A sum of squares for a compass model in a field on an infinite stub chain

Each site has a spin ½ with Pauli matrices X, Y, Z, and a string is a product of these. H is the sum of h over all shifts of the site numbers by multiples of 3. Enclose the ground-state energy per cell, e₀, for
  (a) h = X₁X₂ − 2Y₁Y₃ − Z₃Z₄ − X₁ − X₂ − X₃
  (b) h = −2Z₁Z₂ − 2X₁X₃ − Y₃Y₄ − Z₁ − Z₂ − 2Z₃
  (c) h = 2Z₁Z₂ + 2Y₁Y₃ + 4X₃X₄ − Z₁ − 2Z₂ − 2Z₃

Bounds are rounded outwards (lower ones down, upper ones up). Unless stated otherwise, percentages come from the rounded numbers as printed.

(a) Giving each term its own lowest eigenvalue, e₀ ≥ −7. The aim is to write the energy as a constant plus squares A†A, whose means cannot be negative. H is unchanged by shifts. Average the ground state over them, and write ≃ between operators that then have equal means. In A†A, two strings with real coefficients leave a cross term only if they commute, and a relative factor i reverses that. Take
  A₁ = 4 − 5Y₁Y₃ − 2iY₁Z₃ + 2iY₁X₃Z₄
    A₁†A₁ = 49 − 40Y₁Y₃ − 20X₃ − 20Z₃Z₄
  A₂ = 1 + X₁X₂ − X₁ − X₂
    A₂² = 4 + 4X₁X₂ − 4X₁ − 4X₂
Let W = A₁†A₁ + 5A₂², and compare it with the energy term by term:
operator | coefficient in W | in 20h
X₁X₂ | 5·4 = 20 | 20
Y₁Y₃ | −40 | −40
Z₃Z₄ | −20 | −20
X₁ | 5·(−4) = −20 | −20
X₂ | 5·(−4) = −20 | −20
X₃ | −20 | −20
1 | 49 + 5·4 = 69 | 0
So 20h ≃ W − 69. As ⟨W⟩ ≥ 0, e₀ ≥ −3.45.

For an upper bound, take these blocks side by side (unnormalized, with Z = 1 on ↑), repeated every three sites:
  4|↑↑⟩ + 2|↑↓⟩ + |↓↑⟩ − 2|↓↓⟩ on sites 1 and 3, with ⟨X₁⟩ = 0, ⟨Z₁⟩ = 3/5, ⟨X₃⟩ = 12/25, ⟨Z₃⟩ = 9/25, ⟨Y₁Y₃⟩ = 4/5
  |↑⟩ + |↓⟩ on site 2, with ⟨X₂⟩ = 1
A term's mean is the product of its parts' means in the blocks. This gives ⟨h⟩ = −2·(4/5) − (9/25)·(3/5) − 1 − 12/25 = −3.296.

Hence −3.45 ≤ e₀ ≤ −3.296, a gap of 4.7% of the trial energy's depth below the spectrum's mean (at 0). A ring of 12 sites gives −3.376 (uncertified). Of the unrounded lower bound's slack in that ring, in shares rounded to add up, the squares in turn hold 100%, 0%.

(b) Term by term, e₀ ≥ −9. Average as before. Take
  A₁ = 3 − 2Z₁Z₂ − X₁X₃ − Z₁
    A₁² = 15 − 12Z₁Z₂ − 6X₁X₃ − 6Z₁ + 4Z₂
  A₂ = 5Y₃ − 2Y₄ − 4iX₃ + 2iX₁Z₃
    A₂†A₂ = 49 − 20Y₃Y₄ − 40Z₃ − 20X₁X₃
Let W = 10A₁² + 3A₂†A₂:
operator | in W | in 60h
Z₁Z₂ | 10·(−12) = −120 | −120
X₁X₃ | 10·(−6) + 3·(−20) = −120 | −120
Y₃Y₄ | 3·(−20) = −60 | −60
Z₁ | 10·(−6) = −60 | −60
Z₂ | 10·4 = 40 | −60
Z₃ | 3·(−40) = −120 | −120
1 | 10·15 + 3·49 = 297 | 0
So 60h ≃ W − 297 − 100Z₂. As ⟨W⟩ ≥ 0 and no string's mean exceeds 1 in size, e₀ ≥ (−297 − 100)/60 = −397/60 ≥ −6.6167.

For an upper bound, start from the uniform mixture with Z₁ = Z₁Z₂ = Z₃ = 1, repeated every three sites. With c = cos θ and s = sin θ, U = exp(iθG/2) has U†PU = cP + i·sPG if P anticommutes with G. Apply U, with all its repeats, in turn for
  G = X₁Y₃, c₁ = 12/13, s₁ = −5/13
  G = X₃Y₄, c₂ = 40/41, s₂ = 9/41
Only products of the fixed strings have nonzero means in the starting state, so ⟨Z₁Z₂⟩ = ⟨Z₁⟩ = ⟨Z₃⟩ = c₁c₂ = 480/533, ⟨X₁X₃⟩ = −s₁c₂ = 200/533, ⟨Y₃Y₄⟩ = c₁s₂ = 108/533, ⟨Z₂⟩ = 1. This gives ⟨h⟩ = −2·(480/533) − 2·(200/533) − 108/533 − 480/533 − 1 − 2·(480/533) = −3441/533 ≤ −6.4559.

Hence −6.6167 ≤ e₀ ≤ −6.4559, a gap of 2.5% of the trial energy's depth below the spectrum's mean (at 0). A ring of 12 sites gives −6.471. The squares hold 40%, 60%, and the leftover terms 0%.

(c) Term by term, e₀ ≥ −13. Average as before. Take
  A₁ = 2 − 3Z₄ − 4Z₅ − 2iX₃Y₄
    A₁†A₁ = 33 − 12Z₄ − 16Z₅ + 24Z₄Z₅ + 12X₃X₄ ≃ 33 − 12Z₁ − 16Z₂ + 24Z₁Z₂ + 12X₃X₄
  A₂ = 4 + 2Y₁Y₃ + 3X₃X₄ − 2Z₃
    A₂² = 33 + 16Y₁Y₃ + 24X₃X₄ − 16Z₃
Let W = 2A₁†A₁ + 3A₂²:
operator | in W | in 24h
Z₁Z₂ | 2·24 = 48 | 48
Y₁Y₃ | 3·16 = 48 | 48
X₃X₄ | 2·12 + 3·24 = 96 | 96
Z₁ | 2·(−12) = −24 | −24
Z₂ | 2·(−16) = −32 | −48
Z₃ | 3·(−16) = −48 | −48
1 | 2·33 + 3·33 = 165 | 0
So 24h ≃ W − 165 − 16Z₂. Thus e₀ ≥ (−165 − 16)/24 = −181/24 ≥ −7.5417.

For an upper bound, take these blocks side by side, repeated every three sites:
  |↑⟩ on site 2, with ⟨Z₂⟩ = 1
  2|↑↓⟩ − |↓↑⟩ on sites 3 and 4, with ⟨Y₃⟩ = ⟨Y₄⟩ = 0, ⟨Z₃⟩ = 3/5, ⟨Z₄⟩ = −3/5, ⟨X₃X₄⟩ = −4/5
This gives ⟨h⟩ = 2·(−3/5) + 4·(−4/5) + 3/5 − 2 − 2·(3/5) = −7.

Hence −7.5417 ≤ e₀ ≤ −7, a gap of 7.7% of the trial energy's depth below the spectrum's mean (at 0). A ring of 12 sites gives −7.277. The squares hold 34%, 66%, and the leftover terms 0%.